Lattice gas on a chain with the infinite-range repulsion 1296/r⁴, altered at short range

Each site of an infinite chain holds at most one classical particle, and every pair at distance r costs V(r) = 1296/r⁴, except that V(1) = 16 and V(2) = 16. Bound the least energy per site, E₀, over all configurations of density θ = 3/11, 4/11, 4/7 or 3/5.

Bounds, including those on the terms of a sum, are rounded outwards (lower ones down, upper ones up). Gaps come from the printed bounds.

Number the particles along the chain. The distance from one to its k-th successor is an integer with mean k/θ. If a potential U is convex, Jensen's inequality says that it costs least when that distance takes only the two nearest integers. Summing over k gives Hubbard's lower bound.

Here V = 16, 16, 16, 81/16, 2.0736, 1, … is not convex, as its second difference is −175/16 at r = 3. The greatest convex U below V differs from it in U(2) = 593/48 and U(3) = 209/24.

Another bound treats distances below R exactly, by a linear program over the frequencies of R-site windows. The positive tail can be dropped, or kept as a convex potential by extending it linearly inwards. For R = 3 the extension is 303/8 and 431/16 at r = 1 and 2, which leaves −175/8 and −175/16 for the windows. Hubbard's bound on the convex part is then added to theirs.

At θ = 3/11, k = 1 to 3 cost at least (U(3) + 2U(4))/3 ≥ 6.2777, (2U(7) + U(8))/3 ≥ 0.4653 and U(11) ≥ 0.0885 per particle. Each further 3 in k adds 11 to the distances, and all those terms add at least 0.0540. The sum, times θ, gives E₀ ≥ 1.8778. The most even pattern, 10010001000 repeated, has E ≤ 2.5408. Domains that repeat 1000 on 8/11 and 110000 on 3/11 of the chain do better, with E ≤ 1.9487. So Hubbard's bound leaves a gap of 3.6% of that energy. The table gives the lower bounds from windows, with their gaps.

R | tail dropped | tail kept
3 | 0 (100%) | −6.4081 (429%)
6 | 1.7419 (11%) | 1.9077 (2.1%)
8 | 1.8377 (5.7%) | 1.9340 (0.75%)
10 | 1.9149 (1.7%) | 1.9423 (0.33%)

So 1.9423 ≤ E₀ ≤ 1.9487.

At θ = 4/11, k = 1 to 4 cost at least (U(2) + 3U(3))/4 ≥ 9.61979, (U(5) + U(6))/2 = 1.5368, (3U(8) + U(9))/4 ≥ 0.28668 and U(11) ≥ 0.08851 per particle. Each further 4 in k adds 11 to the distances, and all those terms add at least 0.08154. The sum, times θ, gives E₀ ≥ 4.2230. The most even pattern, 10100100100 repeated, has E ≤ 6.5432. Repeating 11000110000 does better, with E ≤ 4.3447. So Hubbard's bound leaves a gap of 2.8%.

R | tail dropped | tail kept
3 | 0.7272 (83%) | −4.3944 (201%)
6 | 3.9348 (9.4%) | 4.2827 (1.4%)
8 | 4.2173 (2.9%) | 4.3327 (0.28%)
10 | 4.2566 (2.0%) | 4.3420 (0.062%)

So 4.3420 ≤ E₀ ≤ 4.3447.

At θ = 4/7, k = 1 to 4 cost at least (U(1) + 3U(2))/4 ≥ 13.2656, (U(3) + U(4))/2 ≥ 6.8854, (3U(5) + U(6))/4 = 1.8052 and U(7) ≥ 0.5397 per particle. Each further 4 in k adds 7 to the distances, and all those terms add at least 0.5031. The sum, times θ, gives E₀ ≥ 13.142. The most even pattern, 1101010 repeated, has E ≤ 16.789. Domains that repeat 1110011100111000 on 16/21 and 11100 on 5/21 of the chain do better, with E ≤ 15.049. So Hubbard's bound leaves a gap of 13%.

R | tail dropped | tail kept
3 | 6.857 (54%) | 5.850 (61%)
6 | 14.202 (5.6%) | 14.941 (0.72%)
8 | 14.759 (1.9%) | 15.033 (0.11%)
10 | 14.860 (1.3%) | 15.043 (0.040%)

So 15.043 ≤ E₀ ≤ 15.049.

At θ = 3/5, k = 1 to 3 cost at least (U(1) + 2U(2))/3 ≥ 13.5694, (2U(3) + U(4))/3 ≥ 7.4930 and U(5) = 2.0736 per particle. Each further 3 in k adds 5 to the distances, and all those terms add at least 1.3030. The sum, times θ, gives E₀ ≥ 14.663. The most even pattern, 11010 repeated, has E ≤ 19.039. Repeating 11100 does better, with E ≤ 16.923. So Hubbard's bound leaves a gap of 13%.

R | tail dropped | tail kept
3 | 8.000 (53%) | 8.100 (52%)
6 | 16.069 (5.0%) | 16.850 (0.43%)
8 | 16.577 (2.0%) | 16.919 (0.024%)
10 | 16.719 (1.2%) | 16.919 (0.024%)

So 16.919 ≤ E₀ ≤ 16.923.

The linear programs took 0.6 s.